Stretching zero-point energy of cyclopropyl methyl ketone

Consider the 8 bonds to hydrogen of cyclopropyl methyl ketone (SMILES CC(=O)C1CC1), with the dihedral O–C–C–H near 180°, leaving out all other motion: 1 is C–H (1.098 Å, a = 1.91 Å⁻¹); 2 and 3 are C–H (1.103 Å, a = 1.93 Å⁻¹); 4 is C–H (1.094 Å, a = 1.94 Å⁻¹); 5 and 6 are C–H (1.093 Å, a = 1.93 Å⁻¹); 7 and 8 are C–H (1.093 Å, a = 1.92 Å⁻¹). With Δrᵢ a bond's extension and aᵢ its Morse parameter, let xᵢ = aᵢΔrᵢ ∈ ℝ, pᵢ = −i∂/∂xᵢ and yᵢ = 1 − exp(−xᵢ). Wilson's kinetic matrix and B3LYP/def2-SVP force constants, rounded and without couplings under 0.4%, give symmetric matrices g and f. In cm⁻¹, H = p·gp + y·fy, with

p·gp = 66.1p₁² + 67.5(p₂² + p₃² + p₅² + p₆²) + 68.2p₄² + 66.8(p₇² + p₈²) − 3.5(p₁p₂ + p₁p₃) − 3p₂p₃ − 4.5(p₅p₇ + p₆p₈),
y·fy = 37500(y₁² + y₅² + y₆²) + 35400(y₂² + y₃²) + 36800y₄² + 38100(y₇² + y₈²) + 330y₂y₃.

Bound its lowest eigenvalue E. All claims are about this model, not about experiment.

Bounds, including any figure marked "at least", are rounded outwards (lower ones down, upper ones up); within lower bounds, ε and d·η/2 are rounded up, and the bonds' energies down. The percentages below come from the printed numbers.

Uncoupled, each bond would be a Morse oscillator with energy √(gᵢᵢfᵢᵢ) − gᵢᵢ/4, in all 1557.880 + 2·1528.926 + 1567.172 + 2·1574.115 + 2·1578.631 = 12488.396. Since |2gᵢⱼpᵢpⱼ| ≤ ε(gᵢᵢpᵢ² + gⱼⱼpⱼ²) for ε = |gᵢⱼ|/√(gᵢᵢgⱼⱼ), and likewise for f, paying for the cross terms leaves the shares (0.946, 0.95, 0.95, 1, 0.966, 0.966, 0.966, 0.966) of the gᵢᵢ and (1, 0.995, 0.995, 1, 1, 1, 1, 1) of the fᵢᵢ. So E ≥ 1515.67 + 2·1486.85 + 1567.17 + 2·1547.4 + 2·1551.84 = 12255.02, and with one quantum in bond 2 the next level is at least 15132.55.

Completing a square with any vector field F(x) gives p·gp ≥ div F − F·g⁻¹F. Take F = N(y − η) for a matrix N with diagonal d, so that div F = Σdᵢ(1 − yᵢ), and put η = f⁻¹d/2. What remains is a quadratic form, and

E ≥ tr N − d·η/2 whenever f − Nᵀg⁻¹N ⪰ 0.

For N = diag(1533, 1511.2, 1511.2, 1584.2, 1564, 1564, 1568.4, 1568.4) that matrix has the pivots 1900, 1070, 2.28, 1.03, 1220, 1220, 4.04, 4.04, and E ≥ 12404.4 − 129.72. The choice N = √(gf) makes the matrix vanish. Its trace is half the sum of the harmonic frequencies 3034.0, 3118.5, 3132.3, 3132.3, 3168.4, 3177.9, 3239.4, 3239.4, which before their rounding is at least 12621.150. It has d = (1574.14, 1545.52, 1545.52, 1584.22, 1590.77, 1590.77, 1595.11, 1595.11) and η = (0.0210, 0.0217, 0.0217, 0.0215, 0.0212, 0.0212, 0.0209, 0.0209), whose unrounded values give d·η/2 ≤ 134.282.

From above, take the product of exp(−bᵢ(1 − mᵢ)xᵢ + bᵢyᵢ), with b = (23.82, 22.9, 22.9, 23.23, 23.57, 23.57, 23.88, 23.88) and means ⟨y⟩ = m = (0.021, 0.0217, 0.0217, 0.0215, 0.0212, 0.0212, 0.0209, 0.0209). Its energy is 6177.13 (kinetic) + 6177.39 (variances) + 134.04 (m·fm). Ritz's method multiplies it by polynomials in y. Each distance below is to the best opposite bound, 12486.881372 or 12486.881374, relative to the anharmonic correction 134.282.

method | bound | distance | time
N diagonal | ≥ 12274.68 | 158% | 40 ms
N on bonds that meet (18 entries) | ≥ 12486.868 | 0.010% | 30 ms
N full (64 entries) | ≥ 12486.868 | 0.010% | 10 ms
degree 0 (1 function) | ≤ 12488.6 | 1.3% | 50 ms
degree 2 (45 functions) | ≤ 12486.906 | 0.018% | 60 ms
degree 4 (495 functions) | ≤ 12486.881408 | 2.7×10⁻⁵% | 90 ms
degree 6 (3003 functions) | ≤ 12486.881374 | 1.5×10⁻⁶% | 600 ms

Temple's inequality, with the variance 0.002048 at degree 6 and the next level's bound 15132.55, gives E ≥ 12486.881372. That beats the full N. So 12486.881372 ≤ E ≤ 12486.881374 for cyclopropyl methyl ketone, and the uncoupled value is too high by at least 1.5.

Forcing some entries of N to zero, and maximizing its trace again, shows what the 5 kinds of pair with the largest |NᵢⱼNⱼᵢ| are worth; the loss is the fall in the lower bound. Couplings are relative to the geometric mean of the diagonal, and the correlation of the y's is the Ritz state's.

pairs | bonds | in g | in f | correlation | loss
(5,7) (6,8) | C–H, C–H | −0.034 | 0 | −0.017 | 100
(1,2) (1,3) | C–H, C–H | −0.026 | 0 | −0.013 | 57
(2,3) | C–H, C–H | −0.022 | 0.005 | −0.013 | 27
(1,4) | C–H, C–H | 0 | 0 | 0.000 | <0.3
(1,5) (1,6) | C–H, C–H | 0 | 0 | 0.000 | <0.3

For other masses, recalculate the full N, and the Ritz value at degree 6 with b and m adapted to the new g. A deuteron on bond 1 makes g₁₁ = 35.61 and 12075.361 ≤ E ≤ 12075.376. A deuteron on bond 2 makes g₂₂ = 36.37 and 12083.213 ≤ E ≤ 12083.227. A deuteron on bond 4 makes g₄₄ = 36.75 and 12073.436 ≤ E ≤ 12073.450. A deuteron on bond 5 makes g₅₅ = 36.37 and 12071.259 ≤ E ≤ 12071.273. A deuteron on bond 7 makes g₇₇ = 35.99 and 12069.978 ≤ E ≤ 12069.993. In this model deuterium therefore prefers bond 7 (C–H), by at least 1.2 cm⁻¹.

Gaps and ratios use the printed bounds unless stated. Intermediate decimals and uncertified values are each rounded from full precision. The final lower bound is from Temple's inequality.